Bounds on ground-state correlations in the Hubbard model with correlated hopping on the kagome lattice at n = 1/3

Spin-½ electrons move on an infinite two-dimensional lattice with sites A, B and C in each cell. Each cell's bonds, with the far end's cell offset in brackets, are A–B, A–C, B–C, B–A(1,0), C–A(0,1), B–C(1,−1). Each site has four bonds.

  H = Σ_bonds [−t T_ij + κ(X_ij + X_ji)] + Σ_sites U d_i,

with T_ij = Σ_σ (c†_iσ c_jσ + h.c.), n_i = n_i↑ + n_i↓, d_i = n_i↑ n_i↓ and X_ij = Σ_σ (c†_iσ c_jσ + h.c.) n_i,−σ. Here t = 1, κ = −0.5 and U = 8. There are n = 1/3 electrons per site, or 1 per cell, and e is the ground-state energy per site. What can be proved about ⟨d(A00)⟩ and ⟨T(A00,B00)⟩ and about other local means, in any ground state averaged over the translations and point symmetries of H? Sites are named by position, so B10 is site B of cell (1,0).

Bounds and proved ranges are rounded outwards (lower ends down, upper ends up), and a tiny safety margin can shift even round values. Percentages and ratios come from the printed numbers.

Averaging also over spin rotations changes none of the means bounded here. The state's expectation values (moments) have the given density, and obey four more kinds of constraint. Minimizing and maximizing a mean over all symmetric moments that do so is a semidefinite program, whose dual certifies the range.

Positivity: ⟨O†O⟩ ≥ 0 for every O on one bond, and for all linear combinations of the following. Operators are taken from windows: those of radius 0 to 3, counted in bonds, around the sites A00 B00 C00 A01 hold 4, 11, 24 and 41 sites. The largest supplies c_i; b_i. That of radius 0 supplies S_i; {n_i, n_i²}; c_i c_i; c†_i c_j; c_i c_j; ñ_i c_j; S_i c_j; c†_i c_j c_j; S_i S_j; S_i c_l. Here a pair i, j is a bond; l is two bonds from i; ñ_i = n_i − 1; b_iσ = (2n_i,−σ − 1)c_iσ; S is the spin. Adjoints and all spin components are included. Positivity is also imposed for all O on the sites A00 B00 C00, A01 B01 C10 and A00 B00 A10. These involve 760 moments and give e ≥ −1.0905.

Energy: a ground state lies below every trial state. Uncorrelated sites, filled at random so as to minimize just the on-site terms, have energy 0. A Hartree–Fock state with no appreciable local spins and about equal densities on all sites gives e ≤ −1.0168. Separate strips holding 8/9 of the bonds, in matrix-product states of bond dimension 50, give e ≤ −0.9741. So the moments' energy is held below −1.0168.

Stationarity: ⟨[H, O]⟩ = 0 for every number-conserving O. A search among O of low degree gave three independent equations with no new moments, raising the bound to −1.0904.

Stability: the state is a ground state of H − μN for some chemical potential μ, so ⟨O†[H − μN, O]⟩ ≥ 0. This is imposed for linear combinations of one-site operators from the window of radius 0. Since μ is unknown, they have to conserve N. For Hermitian O it is the sum rule ⟨[O, [H, O]]⟩ ≥ 0, and with Y_ij = Σ_σ (c†_iσ c_jσ + h.c.)(n_i,−σ − n_j,−σ)²:
  O = d(A00) gives 8⟨X(A00,B00)⟩ − ⟨Y(A00,B00)⟩ ≥ 0;
  O = n(A00) gives 4⟨T(A00,B00)⟩ + 4⟨X(A00,B00)⟩ ≥ 0.

The table has the proved ranges as constraints are added, and then as some are weakened again.
constraints | ⟨d(A00)⟩ | ⟨T(A00,B00)⟩ | seconds
single bonds and energy | 0.0000 to 0.1099 | 0.3778 to 0.6667 | <0.1
positivity and energy | 0.0005 to 0.0382 | 0.4717 to 0.5410 | 5
+ stationarity | 0.0018 to 0.0312 | 0.4880 to 0.5344 | 5
+ stability | 0.0018 to 0.0312 | 0.4880 to 0.5344 | 5
no energy ceiling | 0.0000 to 0.1667 | −0.0001 to 0.5344 | 4
no energy ceiling and no stability | 0.0000 to 0.1667 | −0.3334 to 0.5344 | 4
For ⟨d(A00)⟩, stationarity narrows the range by 22%. With no ceiling it is 5.7 times as wide. For ⟨T(A00,B00)⟩, stationarity narrows the range by 33%. With no ceiling it is 12 times as wide, and there stability cuts 38% of the range.

With all constraints, and P_ij = c†_i↑ c†_i↓ c_j↓ c_j↑ + h.c., the proved ranges are these, beside uncertified values.
mean | bonds apart | proved range | best trial state
⟨d(A00)⟩ | 0 | 0.0018 to 0.0312 | 0.0278
⟨T(A00,B00)⟩ | 1 | 0.4880 to 0.5344 | 0.5310
⟨T(B00,A01)⟩ | 2 | 0.164 to 0.360 | 0.282
⟨T(A00,A01)⟩ | 2 | 0.138 to 0.317 | 0.245
⟨S(A00)·S(B00)⟩ | 1 | −0.065 to 0.007 | −0.026
⟨S(A00)·S(A01)⟩ | 2 | −0.107 to 0.042 | −0.006
⟨S(B00)·S(A01)⟩ | 2 | −0.109 to 0.041 | −0.007
⟨n(A00) n(B00)⟩ | 1 | 0.026 to 0.168 | 0.076
⟨n(B00) n(A01)⟩ | 2 | 0.000 to 0.263 | 0.101
⟨P(A00,B00)⟩ | 1 | −0.006 to 0.053 | 0.035

The sign of the spin correlation is left open for ⟨S(A00)·S(B00)⟩, ⟨S(A00)·S(A01)⟩ and ⟨S(B00)·S(A01)⟩. The energy itself is known to 7.2% of the 1.0168 gained over the uncorrelated sites: −1.0904 ≤ e ≤ −1.0168.